Hydrogen in a spherical cavity with a harmonic potential: Temple and Lehmann bounds

In atomic units, H = −½∇² − 1/r + 0.005r² acts in the 3D continuum region r < 4, with ψ = 0 at r = 4. Enclose E, the lowest level with ℓ = 0. Levels are counted within that sector.

Bounds, including intermediate ones, are rounded outwards (lower ones down, upper ones up). Gaps and percentages come from the printed numbers.

If E < ρ ≤ E₂, the second level, then (H − E)(H − ρ) ≥ 0. That gives Temple's E ≥ ⟨H⟩ − variance/(ρ − ⟨H⟩) whenever ⟨H⟩ < ρ. The term 0.005r² is at least 0. Removing the wall at r = 4 lowers every level, to the Coulomb level n = 2, so E₂ ≥ −1²/(2·2²) = −0.1250. A share 0.64 of the kinetic energy holds −1/r above its level n = 1, −0.5/0.64. The other 0.36 sees the empty cavity, whose second level exceeds 1.233, so E₂ ≥ 0.36·1.233 − 0.5/0.64 ≥ −0.3374. The tangent 1/r ≤ (1/8)/r² + 2 turns the empty cavity's Bessel order 1/2 into 0. That function's second positive zero exceeds 5.52, so E₂ ≥ 5.52²/32 − 2 ≥ −1.048. Rounding down, take ρ = −0.13.

Put r = 4x and write the radial function as f(x). On 0 < x < 1,
  Hf = [−25x f″ − 50f′ − (200 − 64x³)f]/(800x).
The measure is x² dx, and f needs f(1) = 0. The first four basis functions are
  f₁ = 1 − x,  Hf₁ = −(3/16)/x + 1/4 + (2/25)x² − (2/25)x³
  f₂ = x − x²,  Hf₂ = −(1/16)/x − 1/16 + (1/4)x + (2/25)x³ − (2/25)x⁴
  f₃ = x² − x³,  Hf₃ = −3/16 + (1/8)x + (1/4)x² + (2/25)x⁴ − (2/25)x⁵
  f₄ = x³ − x⁴,  Hf₄ = −(3/8)x + (3/8)x² + (1/4)x³ + (2/25)x⁵ − (2/25)x⁶
i, j | ⟨fᵢ, fⱼ⟩ | ⟨fᵢ, Hfⱼ⟩ | ⟨Hfᵢ, Hfⱼ⟩
1, 1 | 1/30 | −811/84000 | 90451/10080000
1, 2 | 1/60 | −89/33600 | 464767/100800000
2, 2 | 1/105 | 1/3150 | 1963243/554400000
1, 3 | 1/105 | −73/100800 | 3151811/1108800000
2, 3 | 1/168 | 487/504000 | 114461/34650000
3, 3 | 1/252 | 937/693000 | 1410523/360360000
1, 4 | 1/168 | −19/252000 | 2586127/1108800000
2, 4 | 1/252 | 2923/2772000 | 810457/240240000
3, 4 | 1/360 | 7547/5544000 | ≈0.00437420947
4, 4 | 1/495 | 9967/7207200 | ≈0.00512202270

Alone, f₁ has ⟨H⟩ = −811/2800 ≈ −0.2896 and variance 0.18531. Subtracting 0.18531/0.1596 ≈ 1.161 gives E ≥ −1.46.
The 2×2 secular equation 672000ε² − 117280ε − 170719 = 0 has roots −0.42426 and 0.59879 (rounded up), so E ≤ −0.42426. Lehmann's vector, which maximizes the Temple bound, is near
  f = 3f₁ − 2f₂ = 3 − 5x + 2x²,
  Hf = −(7/16)/x + 7/8 − ½x + (6/25)x² − (2/5)x³ + (4/25)x⁴,
with ⟨H⟩ = −13567/34800 ≈ −0.38986 and variance 0.13474. Subtracting 0.13474/0.25986 ≈ 0.51851 gives E ≥ −0.909.
The 3×3 secular equation ε³ − 2.26508ε² − 0.248640ε + 0.478140 ≈ 0 has roots −0.46637, 0.44923 and 2.2823 (rounded up), so E ≤ −0.46637. Lehmann's vector is near
  f = 6f₁ − 11f₂ + 6f₃ = 6 − 17x + 17x² − 6x³,
  Hf = −(7/16)/x + 17/16 − 2x + (99/50)x² − (34/25)x³ + (34/25)x⁴ − (12/25)x⁵,
with ⟨H⟩ = −31369/67650 ≈ −0.4637 and variance 0.05355. Subtracting 0.05355/0.3337 ≈ 0.1605 gives E ≥ −0.625.
The 4×4 secular equation ε⁴ − 7.10629ε³ + 9.95459ε² + 1.74277ε − 2.18779 ≈ 0 has roots −0.47166, 0.44916, 2.0224 and 5.1065 (rounded up), so E ≤ −0.47166. Lehmann's vector is near
  f = 9f₁ − 24f₂ + 26f₃ − 10f₄ = 9 − 33x + 50x² − 36x³ + 10x⁴,
  Hf = −(3/16)/x − 9/8 + x + (347/100)x² − (257/50)x³ + 4x⁴ − (72/25)x⁵ + (4/5)x⁶,
with ⟨H⟩ ≈ −0.4712 and variance 0.005740. Subtracting 0.005740/0.3412 ≈ 0.0168 gives E ≥ −0.4880.

More polynomials close the gap, which is given relative to Δ = E₂ − E ≈ 0.920:
functions | Ritz upper | Temple with Ritz's vector | Lehmann lower | gap/Δ | seconds
1 | −0.2 | −1.5 | −1.5 | 1.4 | 0.001
2 | −0.42 | −1.01 | −0.90 | 0.52 | 0.002
3 | −0.46 | −0.63 | −0.62 | 0.17 | 0.004
4 | −0.471 | −0.493 | −0.487 | 0.017 | 0.004
6 | −0.472046 | −0.472110 | −0.472077 | 3.4e-5 | 0.007
8 | −0.472046449 | −0.472046502 | −0.472046470 | 2.3e-8 | 0.01

The lower bound that each floor gives, with four functions (the last is min Hψ/ψ for a polynomial with one node):
floor | ρ | Lehmann
free atom | −0.125 | −0.4866
shared kinetic energy | −0.3374 | −0.5112
inverse-square tangent | −1.048 | no bound
local energy | 0.448 | −0.4724
At ρ = −0.13, raising the lower bound from −0.487 to −0.472046470 closes 93% of the 4-function gap.

Local-energy bounds on the same level with ∂ψ/∂r = −σψ at r = 4:
σ | lower | upper
0 | −0.51040 | −0.51039
0.2 | −0.50114 | −0.50113
2 | −0.48097 | −0.48096
∞ (ψ = 0) | −0.47205 | −0.47204